A ring of 25 squares around 1/10 of a flux quantum

· A · · B C ·
D E F G H I J
K ○ ○ ○ L M ·
N ○ ○ O P Q ·
R S T U V W ·
· X Y · · · ·

A flux f = 1/10 threads the hole ○, and the lettered unit squares are field-free, with Neumann walls. Bound the lowest eigenvalue λ₁ of the continuum magnetic Laplacian.

Bounds, including those on the difference between two levels, are rounded outwards (lower ones down, upper ones up). Gaps and that difference come from the printed bounds.

For an upper bound, let ψ have constant modulus, and let its phase change only across the strips from the hole to the outside: F, G, K and N of length 1; AE, LM, OU, SX and TY of length 2; OPQ of length 3. They cross at right angles in O, and add like resistors, to Σ1/length = 41/6, so λ₁ ≤ (π/5)²/(25×41/6) ≤ 0.00232.

From below, split ψ into its means on the squares and a remainder, which costs at least π². That gives 1/λ₁ ≤ 1/a + 1/π², where a is the lowest level of the squares' graph Laplacian, with the phase π/5 on RS. Less 0.00132, that matrix has these Gaussian pivots:

square | neighbours | diagonal | pivot
A | E | 0.99868 | 0.999
B | C H | 1.99868 | 1.999
C | B I | 1.99868 | 1.498
D | E K | 1.99868 | 1.999
E | A D F | 2.99868 | 1.497
F | E G | 1.99868 | 1.331
G | F H | 1.99868 | 1.247
H | B G I L | 3.99868 | 2.529
I | C H J M | 3.99868 | 2.628
J | I | 0.99868 | 0.618
K | D N | 1.99868 | 1.174
L | H M P | 2.99868 | 2.421
M | I L Q | 2.99868 | 1.649
N | K R | 1.99868 | 1.136
O | P U | 1.99868 | 1.999
P | L O Q V | 3.99868 | 2.897
Q | M P W | 2.99868 | 1.771
R | N S | 1.99868 | 1.112
S | R T X | 2.99868 | 2.099
T | S U Y | 2.99868 | 2.522
U | O T V | 2.99868 | 1.978
V | P U W | 2.99868 | 1.752
W | Q V | 1.99868 | 0.379
X | S Y | 1.99868 | 1.342
Y | T X | 1.99868 | 0.00018

All 25 are positive, so a > 0.00132 and λ₁ ≥ 0.00131. On Crouzeix–Raviart triangles of diameter h:

h | edges | Liu's bound | linear Ritz | gap/Ritz | time
1 | 169 | 0.00143 | 0.00177 | 19% | 20 ms
1/2 | 638 | 0.00152 | 0.00166 | 8.4% | 50 ms
1/4 | 2476 | 0.001560 | 0.001614 | 3.3% | 90 ms
1/8 | 9752 | 0.001575 | 0.001597 | 1.4% | 0.4 s

Given Liu's bound on a higher level, Lehmann–Goerisch with quartic elements encloses two.

f | graph bound | given | λ₁ | λ₂ | strips' bound
1/10 | 0.00131 | λ₃ ≥ 0.198 | 0.001586 to 0.001587 | 0.1307 to 0.1308 | 6π²/25625 ≤ 0.00232
1/5 | 0.00522 | λ₃ ≥ 0.222 | 0.006256 to 0.006257 | 0.1088 to 0.1089 | 24π²/25625 ≤ 0.00925
3/10 | 0.0113 | λ₃ ≥ 0.247 | 0.01364 to 0.01365 | 0.08769 to 0.08770 | 54π²/25625 ≤ 0.0208
2/5 | 0.0186 | λ₃ ≥ 0.266 | 0.02246 to 0.02247 | 0.07026 to 0.07027 | 96π²/25625 ≤ 0.0370
9/20 | 0.0217 | λ₃ ≥ 0.271 | 0.02611 to 0.02612 | 0.06443 to 0.06444 | 243π²/51250 ≤ 0.0468
1/2 | 0.0230 | λ₃ ≥ 0.273 | 0.02762 to 0.02763 | 0.06218 to 0.06219 | 6π²/1025 ≤ 0.0578

At f = 1/2 they avoid crossing by 0.0345 to 0.0346, and the lower quartic state has these probabilities, in percent and uncertified:

   ·  0.8    ·    ·  5.8  6.2    ·
 0.2  0.8  2.0  3.9  5.5  6.2  6.5
<0.1    ○    ○    ○  5.9  6.2    ·
 0.6    ○    ○  5.5  6.0  6.2    ·
 1.5  2.6  3.8  5.1  5.9  6.2    ·
   ·  3.0  3.6    ·    ·    ·    ·